Symmetry sectors of the Hubbard model on a triangle

The bonds ⟨ij⟩ are 1–2, 1–3, 2–3. N electrons hop with amplitude −t, and a doubly occupied site costs U. Enclose the lowest eigenvalue E₀, and find its symmetry, for
  (a) N = 2; t = 3; U = −4
  (b) N = 2; t = 1; U = 3
  (c) N = 2; t = 1; U = 2

The distance from E₀ to the levels of any other sector is rounded down.

(a) Label an empty site 0 and a full one 2, and order the creation operators by site, ↑ before ↓. A symmetry relabels them, and reordering gives a sign. Take Sᶻ = 0, which every multiplet has. Split the 9 states by their signs under the site swap (1 2) and ↑ ↔ ↓. In a sector, the amplitudes of a few configurations fix the rest, and each row below gives Hψ at one of them.

Sector (+ +), on ↑0↓: one level, −3.

Sector (+ −), on 200, ↑↓0, ↑0↓, 002: [[−4, −6, −6, 0], [−6, 0, −6, 0], [−3, −3, −3, −3], [0, 0, −12, −4]]. Its characteristic polynomial is x⁴ + 11x³ − 68x² − 348x + 1440 = (x − 5)(x + 6)(x² + 10x − 48). The lowest root is −5 − √73 ≈ −13.5440.

Sector (− +), on ↑↓0, ↑0↓: [[0, −6], [−3, 3]]. Each diagonal entry, less the sizes of the rest of its row, gives the start of a Gershgorin disc: −6, 0. So no level is below −6.

Sector (− −), on 200, ↑0↓: [[−4, −6], [−3, 3]]. Gershgorin's discs start at −10, 0. So no level is below −10.

So E₀ = −5 − √73 ≈ −13.5440, in sector (+ −). Every level of the other sectors is at least 3.54 higher. Under ↑ ↔ ↓, total spin S has the sign (−1)^(N/2 − S), and only S = 0 and 1 occur. The spin is 0.

(b) Split the 9 states by their signs under the site swap (1 2) and ↑ ↔ ↓.

Sector (+ +), on ↑0↓: one level, −1.

Sector (+ −), on 200, ↑↓0, ↑0↓, 002: [[3, −2, −2, 0], [−2, 0, −2, 0], [−1, −1, −1, −1], [0, 0, −4, 3]]. Its polynomial is x⁴ − 5x³ − 9x² + 55x − 14 = (x² − x − 14)(x² − 4x + 1). The factor x² − x − 14 first vanishes at 1/2 − √57/2 ≈ −3.27 and x² − 4x + 1 first vanishes at 2 − √3 ≈ 0.27. The lowest root is 1/2 − √57/2 ≈ −3.2749.

Sector (− +), on ↑↓0, ↑0↓: [[0, −2], [−1, 1]]. Gershgorin's discs start at −2, 0. So no level is below −2.

Sector (− −), on 200, ↑0↓: [[3, −2], [−1, 1]]. Gershgorin's discs start at 1, 0. So no level is below 0.

So E₀ = 1/2 − √57/2 ≈ −3.2749, in sector (+ −). Every level of the other sectors is at least 1.27 higher. The spin is 0.

(c) Split the 9 states by their signs under the site swap (1 2) and ↑ ↔ ↓.

Sector (+ +), on ↑0↓: one level, −1.

Sector (+ −), on 200, ↑↓0, ↑0↓, 002: [[2, −2, −2, 0], [−2, 0, −2, 0], [−1, −1, −1, −1], [0, 0, −4, 2]]. Its polynomial is x⁴ − 3x³ − 12x² + 36x = x(x − 3)(x² − 12). The lowest root is −2√3 ≈ −3.4641.

Sector (− +), on ↑↓0, ↑0↓: [[0, −2], [−1, 1]]. Gershgorin's discs start at −2, 0. So no level is below −2.

Sector (− −), on 200, ↑0↓: [[2, −2], [−1, 1]]. Gershgorin's discs start at 0, 0. So no level is below 0.

So E₀ = −2√3 ≈ −3.4641, in sector (+ −). Every level of the other sectors is at least 1.46 higher. The spin is 0.